N-representability conditions along a potential curve: starting from 6 electrons in 6 orbitals of the molecule FN=C[SiH3]

We compare three geometries.
A. The molecule CH₄FNSi (SMILES FN=C[SiH3]). Bond lengths in Å: N–C 1.25; C–Si 1.91; Si–H6 1.46.
B. The molecule CH₄FNSi, with its C–Si bond stretched from 1.91 to 2.55 Å. Bond lengths in Å: N–C 1.26; Si–H6 1.46.
C. The molecule CH₄FNSi, with its C–Si bond stretched from 1.91 to 3.55 Å. Bond lengths in Å: N–C 1.26; Si–H6 1.46.

We keep 6 electrons in 6 atom-centred combinations of RHF/6-31G orbitals, and freeze the other 34. They are 1 = sp(Si→H6), 2 = s(H6), 3 = sp(C→Si), 4 = sp(Si→C), 5 = p(N), 6 = p(C). At C, 4 = p(Si→C), 5 = pz(N) and 6 = pz(C).

H = Σ h_pq E_pq + ½ Σ (pq|rs)(E_pq E_rs − δ_qr E_ps), where E_pq = a_p†a_q + b_p†b_q, and a and b annihilate up and down electrons. Our bounds are for this finite model, defined by these rounded integrals, with h_pq = h_qp, (pq|rs) = (qp|rs) = (rs|pq) and all others zero. Repulsion integrals under 4 were replaced by their mean field. All energies are in millihartree. H leaves out the nuclear repulsion and the frozen electrons' energy, which change with the geometry, so only the gaps can be compared between geometries. Each integral is given at A/B/C.
h11 = −1729/−1592/−1431, h22 = −1739/−1636/−1519, h33 = −2401/−2144/−1951, h44 = −1816/−1656/−1448, h55 = −1815/−1731/−1649, h66 = −2119/−1935/−1793, h12 = −319/−324/−329, h13 = −7/2/−3, h14 = −171/−135/−92, h15 = −8/−4/−1, h16 = 56/26/7, h23 = −3/2/6, h24 = −27/−1/22, h25 = 3/4/2, h26 = −11/−8/−6, h34 = −348/−168/−72, h35 = 0/1/0, h36 = 14/6/−1, h45 = −1/−1/0, h46 = 13/0/0, h56 = −150/−150/−149
(11|11) = 470/470/472, (11|22) = 388/387/388, (11|33) = 280/227/169, (11|44) = 387/369/347, (11|55) = 175/147/117, (11|66) = 237/191/143, (22|22) = 810/809/808, (22|33) = 213/180/142, (22|44) = 285/273/261, (22|55) = 155/132/107, (22|66) = 189/158/124, (33|33) = 765/682/627, (33|44) = 374/298/217, (33|55) = 324/315/304, (33|66) = 591/556/531, (44|44) = 434/399/350, (44|55) = 208/183/158, (44|66) = 300/245/188, (55|55) = 744/745/744, (55|66) = 354/352/352, (66|66) = 619/613/613
(12|12) = 12/12/12, (14|14) = 48/45/41, (24|24) = 4/0/0, (34|34) = 15/10/5, (36|36) = 67/63/64, (46|46) = 5/0/0, (56|56) = 5/5/5
(11|12) = 19/20/21, (11|13) = 4/0/0, (11|14) = 22/15/9, (11|34) = 0/−6/−10, (11|36) = −5/0/0, (11|46) = −4/0/0, (22|12) = 13/14/14, (22|14) = 21/9/0, (22|16) = 4/0/0, (22|23) = 0/−6/−8, (22|24) = −16/−15/−12, (22|34) = 0/−7/−8, (22|36) = −8/−6/0, (22|46) = −7/0/0, (33|12) = −6/−4/0, (33|13) = −18/−9/0, (33|14) = 31/24/15, (33|24) = 4/4/0, (33|26) = −6/−4/0, (33|34) = 21/11/4, (33|56) = −16/−13/−12, (44|14) = 27/22/14, (44|24) = 0/4/0, (44|34) = 26/10/0, (55|13) = −7/−4/0, (55|14) = 17/14/10, (55|34) = 4/0/−6, (55|56) = −15/−15/−15, (66|12) = −5/0/0, (66|13) = −16/−8/0, (66|14) = 23/19/12, (66|16) = 4/0/0, (66|24) = 4/0/0, (66|26) = −8/−5/0, (66|34) = 8/0/0, (66|56) = −10/−8/−8
(12|14) = 4/0/0, (13|14) = −4/−5/−4, (14|34) = 8/6/0, (14|36) = −11/−6/0, (14|46) = −6/0/0, (35|36) = −5/−4/−4, (36|46) = 7/5/6

We want one set of conditions that bounds the energy E of the lowest singlet well at all three geometries. Which are needed where? The variational 2-RDM (two-electron reduced density matrix) lower bound, or bootstrap, is a semidefinite program. Its unknowns are the one- and two-body moments (expectation values), and it minimizes ⟨H⟩ under conditions that the true state meets. The moments that it finds, the minimizer, need not be those of any state. They can be taken real, and averaged over spin rotations. We start with the sum rules ⟨N⟩ = 6, ⟨E_pq N⟩ = 6⟨E_pq⟩ and ⟨S²⟩ = 0, and with ⟨O†O⟩ ≥ 0 for every O that removes two electrons (the P condition), adds two (Q) or moves one (G). At each step we try further conditions, going on to larger ones, up to a limit, if none gains much. We shortlist them by their results, and from that list keep the cheapest that lowers the largest gap at least half as much as the best.

For orbital 1, say, α1 = a1†a1, β1 = b1†b1, α1′ = 1 − α1, n1 = E11, q1 = n1 − 1, S1 is its spin, and s1 projects on single occupation. Numbers are computed in floating point unless they are called proved. Proved bounds are rounded outwards. Unproved energies and gains can be off by 1 in their last digit, as we round them so that they add up. Working uses the printed numbers, an expectation value given without working uses the unrounded moments, and a 0 may be a small number rounded.

The upper bounds come from trial states. Their main configurations are given as the number of electrons in each orbital, with their weights rounded down.
At A, the lowest singlet eigenvector is at −8505.329, with 111111 21.8%, 112011 14.8%, 021111 8.7%, 201111 6.1%, 022011 5.8%, 111120 5.8%.
At B, the lowest singlet eigenvector is at −7715.964, with 111111 24.3%, 112011 13.4%, 021111 9.4%, 201111 7.0%, 111120 6.9%, 112020 5.5%.
At C, the lowest singlet eigenvector is at −7140.840, with 111111 26.2%, 112011 13.0%, 021111 9.9%, 201111 7.7%, 111120 7.1%, 112020 5.9%.

Step 1. P, Q and G leave gaps of 4.074, 5.080 and 7.036.

We look at A. We show a few of the moments, rounded, in units of 10⁻⁴. We mostly pick ones that differ a lot from the trial state's, or that a test below depends on.
moment | meaning | trial state | minimizer
S1·S3 | spin correlation of sp(Si→H6) and sp(C→Si) | −76 | −160
S1·S4 | spin correlation of sp(Si→H6) and sp(Si→C) | 65 | 154
S2·S3 | spin correlation of s(H6) and sp(C→Si) | 55 | 139
S3·S4 | spin correlation of sp(C→Si) and sp(Si→C) | −3944 | −4021
S3·S6 | spin correlation of sp(C→Si) and p(C) | 183 | 243
E61 | an electron from sp(Si→H6) to p(C) | −959 | −1030
E41² | a pair from sp(Si→H6) to sp(Si→C) | −36 | −118
Against the trial state, the minimizer changes the terms of H that move no electrons by −6.57. Among the others, it saves most on moving an electron from sp(Si→H6) to p(C) (−1.05), then a pair from sp(Si→H6) to sp(Si→C) (−0.39), then two electrons from sp(Si→H6) and sp(C→Si) to sp(Si→C) and p(C) (−0.34).

To find the numbered tests, we scan thousands of simple inequalities at the minimizer, and pick a few that it breaks, favouring short ones with a large estimated gain. For contrast, we sometimes add one that it meets.

Erdahl's T1 condition is ⟨O†O + OO†⟩ ≥ 0 for any sum O of products of three annihilators. The three-body terms cancel.
(1) This tests the amplitude for moving an electron from sp(Si→H6) to sp(C→Si) with the T1 operators u = a3a4b6, v = a1a4b6 and w = a3b4a6, writing (u,v) for ⟨u†v + vu†⟩.
(u,u) = ⟨α3α4β6 + α3′α4′β6′⟩ = ⟨1 − α3 − α4 − β6 + α3α4 + α3β6 + α4β6⟩ = 10000 − 6393 − 3600 − 4525 + 7 + 2728 + 1791 = 8
(v,v) = ⟨α1α4β6 + α1′α4′β6′⟩ = ⟨1 − α1 − α4 − β6 + α1α4 + α1β6 + α4β6⟩ = 10000 − 4687 − 3600 − 4525 + 1706 + 2110 + 1791 = 2795
(w,w) = ⟨α3β4α6 + α3′β4′α6′⟩ = ⟨1 − α3 − β4 − α6 + α3β4 + α3α6 + β4α6⟩ = 10000 − 6393 − 3600 − 4525 + 2688 + 2890 + 1791 = 2851
(u,v) = ⟨−a3†a1 + a3†a1α4 + a3†a1β6⟩ = −117 + (−81) + 60 = −138
(u,w) = ⟨−a4†b6†b4a6⟩ = −163
(v,w) = 0
For O = 19u + v + w, (O,O) = 361(8) + 2795 + 2851 + 38(−138) + 38(−163) + 2(0) = −2904, which is impossible. The trial state gives 1976. Mixing in 2904/4880 ≈ 60% of the trial state would repair it, so alone it can close at most that much of the gap.

We look at B.
moment | meaning | trial state | minimizer
q1q4 | excess electrons in sp(Si→H6) times excess electrons in sp(Si→C) | 35 | −39
S1·S4 | spin correlation of sp(Si→H6) and sp(Si→C) | 100 | 207
S2·S3 | spin correlation of s(H6) and sp(C→Si) | 79 | 182
S2·S4 | spin correlation of s(H6) and sp(Si→C) | −114 | −212
E63² | a pair from sp(C→Si) to p(C) | −145 | −222
Against the trial state, the minimizer changes the terms of H that move no electrons by −8.40. Among the others, it saves most on moving a pair from sp(C→Si) to p(C) (−0.48), then an electron from sp(Si→H6) to p(C) (−0.42), then a pair from sp(Si→H6) to sp(Si→C) (−0.39).

(2) X = α1 + α2 + α4 − 1 takes integer values, so X(X − 1) ≥ 0.
⟨½X(X − 1)⟩ = ⟨1 − α1 − α2 − α4 + α1α2 + α1α4 + α2α4⟩ = 10000 − 4756 − 5259 − 3600 + 27 + 1737 + 1845 = −6, which is impossible. The trial state gives 1.6.

We look at C.
moment | meaning | trial state | minimizer
q3q6 | excess electrons in sp(C→Si) times excess electrons in pz(C) | −781 | −964
q4q6 | excess electrons in p(Si→C) times excess electrons in pz(C) | 766 | 946
S1·S3 | spin correlation of sp(Si→H6) and sp(C→Si) | −145 | −256
S1·S4 | spin correlation of sp(Si→H6) and p(Si→C) | 123 | 237
E63² | a pair from sp(C→Si) to pz(C) | −177 | −358
Against the trial state, the minimizer changes the terms of H that move no electrons by −12.83. Among the others, it saves most on moving a pair from sp(C→Si) to pz(C) (−1.16), then a pair from sp(Si→H6) to p(Si→C) (−0.49).

(3) This tests the spins and occupations of sp(C→Si), pz(N) and pz(C) with the T1 operators u = b3a5a6, v = a3a4b4 and w = a3b5a6.
(u,u) = ⟨β3α5α6 + β3′α5′α6′⟩ = ⟨1 − β3 − α5 − α6 + β3α5 + β3α6 + α5α6⟩ = −15, which is already impossible
(v,v) = ⟨α3α4β4 + α3′α4′β4′⟩ = ⟨1 − α3 − α4 − β4 + α3α4 + α3β4 + α4β4⟩ = 23
(w,w) = ⟨α3β5α6 + α3′β5′α6′⟩ = ⟨1 − α3 − β5 − α6 + α3β5 + α3α6 + β5α6⟩ = 3766
(u,v) = 0
(u,w) = ⟨−a3†b5†b3a5⟩ = −349
(v,w) = ⟨−a6†b5†b4a4⟩ = −202
For O = 9u + 2v + w, (O,O) = 81(−15) + 4(23) + 3766 + 36(0) + 18(−349) + 4(−202) = −4447, which is impossible. The trial state gives 1437. So alone it can close at most 4447/5884 ≈ 76% of the gap.

(4) X = β5 + β6 − α4 takes integer values, so X(X − 1) ≥ 0.
⟨½X(X − 1)⟩ = ⟨α4 − α4β5 − α4β6 + β5β6⟩ = 3411 − 1693 − 1761 + 13 = −30, which is impossible. The trial state gives 8.1. So alone it can close at most 30/38.1 ≈ 79% of the gap.

(5) W = 5 S5·S6 − 3 S3·S6 vanishes unless pz(C) has an unpaired electron. If only orbital 5 has one too, W ≥ −15/4, and if only 3 has, W ≥ −¾. If both have, W is ½ in the quartet and −4 or 3 in the doublets. So W ≥ −4 s6.
⟨4 s6 + 5 S5·S6 − 3 S3·S6⟩ = 4(6862) + 5(−5153) − 3(519) = 126, so it holds. The trial state gives 719.

T2 is like T1, but for products of a creator followed by two annihilators. Braces limit O to some orbitals. Three sets in braces give the orbitals for each of O's three factors. Doublet or quartet limits O to that spin. We can ask that a few orbitals have a positive reduced density matrix, with only the electron numbers and spins that the other orbitals can complete. Its higher moments are new unknowns, shared with any other condition on those orbitals.
A condition's cost is its number of Lagrange multipliers: one for an equation or inequality, and r(r + 1)/2 for each spin block with r rows, which makes 2034 for P, Q and G. Its gain is the rise in the bound when we add it and solve again.
To search for good orbitals for a type of condition, we estimate the gains of many choices at one geometry, solve with up to three of the most promising, and list the best at that geometry. Other candidates may just take the orbitals of a numbered test. In all we solve with 16 conditions, and list 11.
condition | cost | gain at A | gain at B | gain at C | largest gap
(1) alone | 1 | 0.244 | 0.191 | 0.048 | 6.988
(3) alone | 1 | 0.000 | 0.484 | 1.251 | 5.785
(4) alone | 1 | 0.000 | 0.100 | 0.510 | 6.526
(1) with any coefficients | 6 | 0.249 | 0.293 | 0.134 | 6.902
(2) for every choice of orbitals | 20 | 0.000 | 0.101 | 0.354 | 6.682
T1 on {3}{4,5}{4,6} | 34 | 0.097 | 0.735 | 1.553 | 5.483
quartet T2 on {2,3,4} | 45 | 0.100 | 0.085 | 0.001 | 7.035
quartet T2 on {4,5,6} | 45 | 0.000 | 0.735 | 1.555 | 5.481
quartet T2 on {1,3,4,6}†{4,6}{5,6} | 78 | 0.000 | 0.948 | 2.361 | 4.675
density matrix of {4,5,6} | 105 | 0.373 | 1.794 | 2.900 | 4.136
T2 on {3,4,6}†{5}{3,5,6} | 141 | 0.163 | 1.324 | 2.493 | 4.543
We keep T1 on {3}{4,5}{4,6}, and the gaps become 3.977, 4.345 and 5.483.

Step 2. The largest gap is at C.
moment | meaning | trial state | minimizer
q1q4 | excess electrons in sp(Si→H6) times excess electrons in p(Si→C) | −12 | −130
q4q6 | excess electrons in p(Si→C) times excess electrons in pz(C) | 766 | 944
S1·S3 | spin correlation of sp(Si→H6) and sp(C→Si) | −145 | −241
S1·S4 | spin correlation of sp(Si→H6) and p(Si→C) | 123 | 237
E63² | a pair from sp(C→Si) to pz(C) | −177 | −358

(6) This tests the spins and occupations of sp(Si→H6), s(H6) and p(Si→C) with the T1 operators u = a1a2b4, v = a1b2a4 and w = a2a3b4.
(u,u) = ⟨α1α2β4 + α1′α2′β4′⟩ = ⟨1 − α1 − α2 − β4 + α1α2 + α1β4 + α2β4⟩ = −18, which is already impossible
(v,v) = ⟨α1β2α4 + α1′β2′α4′⟩ = ⟨1 − α1 − β2 − α4 + α1β2 + α1α4 + β2α4⟩ = 3122
(w,w) = ⟨α2α3β4 + α2′α3′β4′⟩ = ⟨1 − α2 − α3 − β4 + α2α3 + α2β4 + α3β4⟩ = 3221
(u,v) = ⟨−a2†b4†b2a4⟩ = −140
(u,w) = ⟨a3†a1 − a3†a1α2 − a3†a1β4⟩ = −124
(v,w) = 0
For O = 18u + v + w, (O,O) = 324(−18) + 3122 + 3221 + 36(−140) + 36(−124) + 2(0) = −8993, which is impossible. The trial state gives 1553.

(7) X = α1 + α2 + α4 − β5 − β6 takes integer values, so X(X − 1) ≥ 0.
⟨½X(X − 1)⟩ = ⟨β5 + β6 + α1α2 + α1α4 − α1β5 − α1β6 + α2α4 − α2β5 − α2β6 − α4β5 − α4β6 + β5β6⟩ = 5706 + 4304 + 30 + 1658 − 2772 − 2056 + 1728 − 2952 − 2249 − 1664 − 1805 + 48 = −24, which is impossible. The trial state gives 7.9. So alone it can close at most 24/31.9 ≈ 75% of the gap.

T2′ extends T2 by letting each of its two squares add its own single annihilators, on any of the same orbitals, to O.
We solve with 17 conditions, and list 8.
condition | cost | gain at A | gain at B | gain at C | largest gap
(7) alone | 1 | 0.000 | 0.064 | 0.562 | 4.921
(6) with any coefficients | 6 | 0.000 | 0.254 | 0.961 | 4.522
T2 on {3,4}†{6}{5,6} | 24 | 0.023 | 0.379 | 0.897 | 4.586
T1 on {1,2,4} | 37 | 0.000 | 0.245 | 1.215 | 4.268
quartet T2 on {4,5,6} | 45 | 0.000 | 0.138 | 0.413 | 5.070
T2′ on {1,2} | 81 | 0.000 | 0.000 | 0.000 | 5.483
quartet T2 on {2,3,4,5,6}†{3,6}{4,6} | 120 | 0.313 | 0.336 | 0.205 | 5.278
T2′ on {2,3,4}†{5}{6} | 142 | 0.002 | 0.153 | 0.590 | 4.893
We keep (6) with any coefficients, and the gaps become 3.977, 4.091 and 4.522.

Step 3. The largest gap is at C. The unit is now 10⁻⁵.
moment | meaning | trial state | minimizer
s5 | pz(N) singly occupied | 68492 | 69032
S2·S3 | spin correlation of s(H6) and sp(C→Si) | 954 | 1838
S2·S4 | spin correlation of s(H6) and p(Si→C) | −1391 | −2331
E63² | a pair from sp(C→Si) to pz(C) | −1770 | −3373
E53E63 | electrons from sp(C→Si) to pz(N) and from sp(C→Si) to pz(C) | 1806 | 4118

(8) This tests the amplitude for moving two electrons from sp(C→Si) to pz(N) and pz(C) with the T1 operators u = a5b5a6 and v = a3b3a5.
(u,u) = ⟨α5β5α6 + α5′β5′α6′⟩ = ⟨1 − α5 − β5 − α6 + α5β5 + α5α6 + β5α6⟩ = −35, which is already impossible
(v,v) = ⟨α3β3α5 + α3′β3′α5′⟩ = ⟨1 − α3 − β3 − α5 + α3β3 + α3α5 + β3α5⟩ = 23146
(u,v) = ⟨−a6†b5†b3a3⟩ = −2059
For O = 17u + v, (O,O) = 289(−35) + 23146 + 34(−2059) = −56975, which is impossible. The trial state gives 14222.

(9) X = α5 + β5 + α6 − 1 takes integer values, so X(X − 1) ≥ 0.
⟨½X(X − 1)⟩ = ⟨1 − α5 − β5 − α6 + α5β5 + α5α6 + β5α6⟩ = 100000 − 57109 − 57109 − 43017 + 22594 + 371 + 34236 = −34, which is impossible. The trial state gives 78. So alone it can close at most 34/112 ≈ 30% of the gap.

We solve with 16 conditions, and list 9.
condition | cost | gain at A | gain at B | gain at C | largest gap
(9) alone | 1 | 0.000 | 0.000 | 0.079 | 4.443
density matrix of {5,6} | 15 | 0.000 | 0.000 | 0.121 | 4.401
T1 on {1,3,4} | 37 | 0.132 | 0.120 | 0.170 | 4.352
T1 on {3,5,6} | 37 | 0.000 | 0.214 | 0.987 | 3.977
T2 on {3,4}†{5,6}{5,6} | 39 | 0.142 | 0.736 | 1.302 | 3.835
quartet T2 on {4,5}†{3,5,6}{4,5,6} | 78 | 0.287 | 0.754 | 1.097 | 3.690
T2′ on {1,2} | 81 | 0.000 | 0.000 | 0.000 | 4.522
(8) for every choice of orbitals | 120 | 0.000 | 0.135 | 0.534 | 3.988
T2′ on {3,4}†{5,6}{5,6} | 139 | 0.154 | 0.748 | 1.317 | 3.823
We keep T1 on {3,5,6}, and the gaps become 3.977, 3.877 and 3.535.

Step 4. The largest gap is at A. The unit is now 10⁻⁴.
moment | meaning | trial state | minimizer
s5 | p(N) singly occupied | 6920 | 6951
S1·S4 | spin correlation of sp(Si→H6) and sp(Si→C) | 65 | 148
S2·S3 | spin correlation of s(H6) and sp(C→Si) | 55 | 134
E61 | an electron from sp(Si→H6) to p(C) | −959 | −1029
E53E63 | electrons from sp(C→Si) to p(N) and from sp(C→Si) to p(C) | 133 | 312

(10) This tests the amplitude for moving an electron from s(H6) to p(C) with the T1 operators u = a5b5a6, v = a2a5b5 and w = a3b3a5.
(u,u) = ⟨α5β5α6 + α5′β5′α6′⟩ = ⟨1 − α5 − β5 − α6 + α5β5 + α5α6 + β5α6⟩ = 14
(v,v) = ⟨α2α5β5 + α2′α5′β5′⟩ = ⟨1 − α2 − α5 − β5 + α2α5 + α2β5 + α5β5⟩ = 1497
(w,w) = ⟨α3β3α5 + α3′β3′α5′⟩ = ⟨1 − α3 − β3 − α5 + α3β3 + α3α5 + β3α5⟩ = 2583
(u,v) = ⟨−a6†a2 + a6†a2α5 + a6†a2β5⟩ = −141
(u,w) = ⟨−a6†b5†b3a3⟩ = −156
(v,w) = ⟨−a2†b5†b3a3⟩ = −23
For O = 20u + 2v + w, (O,O) = 400(14) + 4(1497) + 2583 + 80(−141) + 40(−156) + 4(−23) = −3441, which is impossible. The trial state gives 2500. So alone it can close at most 3441/5941 ≈ 58% of the gap.

We solve with 41 conditions, and list 12. From a long list like this one we also drop some at random, but never the best of all at that geometry.
condition | cost | gain at A | gain at B | gain at C | largest gap
(10) alone | 1 | 0.211 | 0.033 | 0.000 | 3.844
(10) with any coefficients | 6 | 0.219 | 0.174 | 0.000 | 3.758
T2 on {3,4}†{5,6}{5,6} | 39 | 0.142 | 0.629 | 0.688 | 3.835
quartet T2 on {2,3,4} | 45 | 0.044 | 0.000 | 0.000 | 3.933
quartet T2 on {4,5}†{3,4,5}{4,5,6} | 78 | 0.287 | 0.569 | 0.377 | 3.690
T2 on {3,4}†{5}{1,2,5,6} | 126 | 0.606 | 0.600 | 0.406 | 3.371
T2′ on {1,6}†{4}{1,3} | 146 | 0.164 | 0.012 | 0.000 | 3.865
T1 on {1,3,4,6} | 220 | 0.850 | 0.561 | 0.227 | 3.316
T2′ on {5,6}†{3}{1,2,3,4} | 372 | 0.426 | 0.470 | 0.360 | 3.551
T2 on {4,5,6}†{4,6}{1,3,5} | 837 | 1.004 | 0.844 | 0.374 | 3.161
T1 on {1,3,4,5,6} | 875 | 2.299 | 2.368 | 2.299 | 1.678
T1 on {3,4}{2,4,5}{1,2,3,5,6} | 925 | 2.520 | 2.391 | 2.007 | 1.528
We keep T1 on {1,3,4,5,6}, and the gaps become 1.678, 1.509 and 1.236.

Step 5. The largest gap is at A.
moment | meaning | trial state | minimizer
S1·S3 | spin correlation of sp(Si→H6) and sp(C→Si) | −76 | −133
S1·S4 | spin correlation of sp(Si→H6) and sp(Si→C) | 65 | 125
S2·S3 | spin correlation of s(H6) and sp(C→Si) | 55 | 117
E61 | an electron from sp(Si→H6) to p(C) | −959 | −1008
E41² | a pair from sp(Si→H6) to sp(Si→C) | −36 | −123

We solve with 27 conditions, and list 9.
condition | cost | gain at A | gain at B | gain at C | largest gap
quartet T2 on {1,2,3} | 45 | 0.000 | 0.006 | 0.024 | 1.678
T2′ on {1,2} | 81 | 0.000 | 0.000 | 0.000 | 1.678
T2 on {1,3,4}†{2}{1,2,3,5} | 276 | 0.100 | 0.050 | 0.045 | 1.578
T2′ on {2,3,4}†{1,6}{2,4} | 673 | 0.123 | 0.129 | 0.102 | 1.555
T2 on {1,3,4}†{1,2}{2,4,6} | 681 | 0.347 | 0.367 | 0.256 | 1.331
T1 on {1,2,3,4,6} | 875 | 0.689 | 0.660 | 0.510 | 0.989
quartet T2 on {1,2,3,4,6} | 1275 | 0.614 | 0.605 | 0.388 | 1.064
T1 on {1,2,3}{1,2,3,4}{1,4,5,6} | 1312 | 0.760 | 0.666 | 0.512 | 0.918
T2 on {1,2,3,4,6}†{1,2}{2,4,6} | 1865 | 0.510 | 0.526 | 0.434 | 1.168
We keep T1 on {1,2,3,4,6}, and the gaps become 0.989, 0.849 and 0.726.

Step 6. The largest gap is at A.
moment | meaning | trial state | minimizer
S1·S4 | spin correlation of sp(Si→H6) and sp(Si→C) | 65 | 86
S2·S3 | spin correlation of s(H6) and sp(C→Si) | 55 | 76
S2·S4 | spin correlation of s(H6) and sp(Si→C) | −78 | −102
E61 | an electron from sp(Si→H6) to p(C) | −959 | −1003
E61E43 | electrons from sp(Si→H6) to p(C) and from sp(C→Si) to sp(Si→C) | −1062 | −1148

We solve with 21 conditions, and list 9.
condition | cost | gain at A | gain at B | gain at C | largest gap
T2′ on {2,5,6} | 606 | 0.000 | 0.000 | 0.000 | 0.989
T1 on {1,2,3,5,6} | 875 | 0.049 | 0.016 | 0.011 | 0.940
quartet T2 on {1,2,3,4,6} | 1275 | 0.114 | 0.095 | 0.119 | 0.875
density matrices of {1,3,4,6} and {1,4,5,6} | 1720 | 0.604 | 0.551 | 0.525 | 0.385
T2′ on {3,5}†{1,5,6}{2,3,4,5,6} | 2380 | 0.127 | 0.152 | 0.170 | 0.862
T2 on {1,2,5,6} | 2380 | 0.007 | 0.005 | 0.000 | 0.982
T2 on {3,5,6}†{3,4,6}{2,3,4,5,6} | 2394 | 0.007 | 0.123 | 0.225 | 0.982
all of T1 | 2695 | 0.452 | 0.270 | 0.170 | 0.579
T2′ on {1,2,3,4,5,6}†{1,2,5}{1,2,5,6} | 5919 | 0.095 | 0.070 | 0.089 | 0.894
We keep the density matrices of {1,3,4,6} and {1,4,5,6}, and the gaps become 0.385, 0.298 and 0.201.

The non-parallelity error, the largest gap less the smallest, has gone from 2.962 to 0.184. For comparison, P, Q and G would leave 0.537, 0.579 and 0.556 with all of T1 at a cost of 2695, or 0.037, 0.066 and 0.081 with all of T2′ at a cost of 30201.

For the conditions that we kept, the Lagrange multipliers write H as a constant plus terms with nonnegative expectation values (a sum-of-squares certificate, too long to print). Rounding them and the trial states, checking in exact arithmetic and rounding the result outwards proves −8505.715 ≤ E(A) ≤ −8505.329, −7716.263 ≤ E(B) ≤ −7715.963 and −7141.042 ≤ E(C) ≤ −7140.840.
Evaluating the certificate in the trial state shows where the remaining gap at A is, rounded so as to add up: 0.011 in P, 0.005 in Q, 0.167 in G, 0.037 in T1 on {1,3,4,5,6}, 0.111 in T1 on {1,2,3,4,6} and 0.054 in the density matrices of {1,3,4,6} and {1,4,5,6}. The other conditions have under 0.001 each.